Intermediate Hamiltonians for a charge with two screening lengths

In the continuum in three dimensions, H = −½∇² + V(r) in atomic units, with V(r) = −(4e^(−r) + 10e^(−10r))/r. Bound the lowest level E with ℓ = 0, by splitting off a solvable Coulomb Hamiltonian H₀ and projecting the rest on N functions. Errors, in brackets, are relative to the binding energy.

Bounds are rounded outwards (lower ones down, upper ones up), and the Sturmians' κ and Z in the safe direction. Errors come from the printed numbers.

Write H = H₀ + W with W > 0. By Cauchy–Schwarz, W ≥ Σ|i⟩(B⁻¹)ᵢⱼ⟨j| for any N functions, where Bᵢⱼ = ⟨i|1/W|j⟩. Bazley takes H₀'s lowest eigenstates, so the levels are bounded below by those of an N×N matrix, but capped at the first level of H₀ that is left out. Ritz's upper bound uses ⟨i|W|j⟩ in place of B⁻¹. Integrals and eigenvalues are enclosed in interval arithmetic, and errors are measured from the middle of a validated node count's interval. The tables give that matrix's lowest eigenvalue, the cap, and the resulting bounds.

For ℓ = 0, −32.391613 < E < −32.391612, and the next level is between −0.7330 and −0.7329. The base potential −14/r leaves W = 2(7 − 2e^(−r) − 5e^(−10r))/r. H₀'s levels begin −98, −24.5 and −98/9, and its first two reduced radial functions are r e^(−14r) and (1 − 7r)r e^(−7r). In the first, ⟨1/W⟩ ≈ 0.01553776, whose inverse 64.3593 replaces ⟨W⟩ = 20579412/303601 ≈ 67.7844. For N = 2, with normalized functions, B ≈ [[0.01553776, −0.002633121], [−0.002633121, 0.03818850]] and B⁻¹ ≈ [[65.1203, 4.49008], [4.49008, 26.4955]].
N | matrix's lowest | cap | lower | Ritz | lower, next level
1 | −33.64 | −24.5 | −33.7 (4.0%) | −30.2 (6.8%) | −24.5 (3240%)
2 | −33.45 | −98/9 | −33.5 (3.4%) | −31.63 (2.4%) | −10.9 (1390%)
3 | −33.39 | −49/8 | −33.4 (3.1%) | −31.77 (1.9%) | −6.13 (736%)
4 | −33.369 | −3.92 | −33.37 (3.0%) | −31.82 (1.8%) | −3.92 (435%)
6 | −33.351 | −2 | −33.36 (3.0%) | −31.86 (1.6%) | −2.00 (173%)

Bound Coulomb states are not complete, but the Sturmians Sₙ, which are r e^(−κr) times Laguerre polynomials orthonormal in the weight 1/r, are. With a base −Z/r, they make H₀ + ½κ² diagonal, with entries κ(n + 1) − Z for n = 0, 1, …. Projecting W on Sₙ/r then proves E ≥ −½κ² if that diagonal plus B⁻¹ is positive, and no omitted entry is negative. Any Z ≥ 14 keeps W positive, and Z is taken about as large as the omitted entries allow. The Ritz column uses its own κ, at which −½κ² is its result. For N = 1, κ = 8.37 and Z = 16.7 give the entries −8.33 and 0.04, and B⁻¹ ≈ 8.33174 lifts the first to 0.0017. For N = 2, κ = 8.091 and Z = 24 give the entries −15.909, −7.818 and 0.273. Then B ≈ [[0.06174966, 0.008828003], [0.008828003, 0.05750143]], and the sum [[0.648847, −2.54207], [−2.54207, 9.96315]] has determinant 0.0024.
N | κ | Z | lower | Sturmian Ritz | time
1 | 8.37 | 16.7 | −35.1 (8.4%) | −22.9 (29%) | 90 ms
2 | 8.091 | 24 | −32.74 (1.1%) | −30.4 (6.1%) | 0.2 s
3 | 8.0556 | 32 | −32.447 (0.17%) | −31.93 (1.4%) | 0.5 s
4 | 8.0502 | 40 | −32.403 (0.035%) | −32.27 (0.38%) | 0.5 s
6 | 8.048874 | 56 | −32.39219 (0.0018%) | −32.3837 (0.024%) | 0.9 s
From below, two Sturmians beat the best result with six bound states.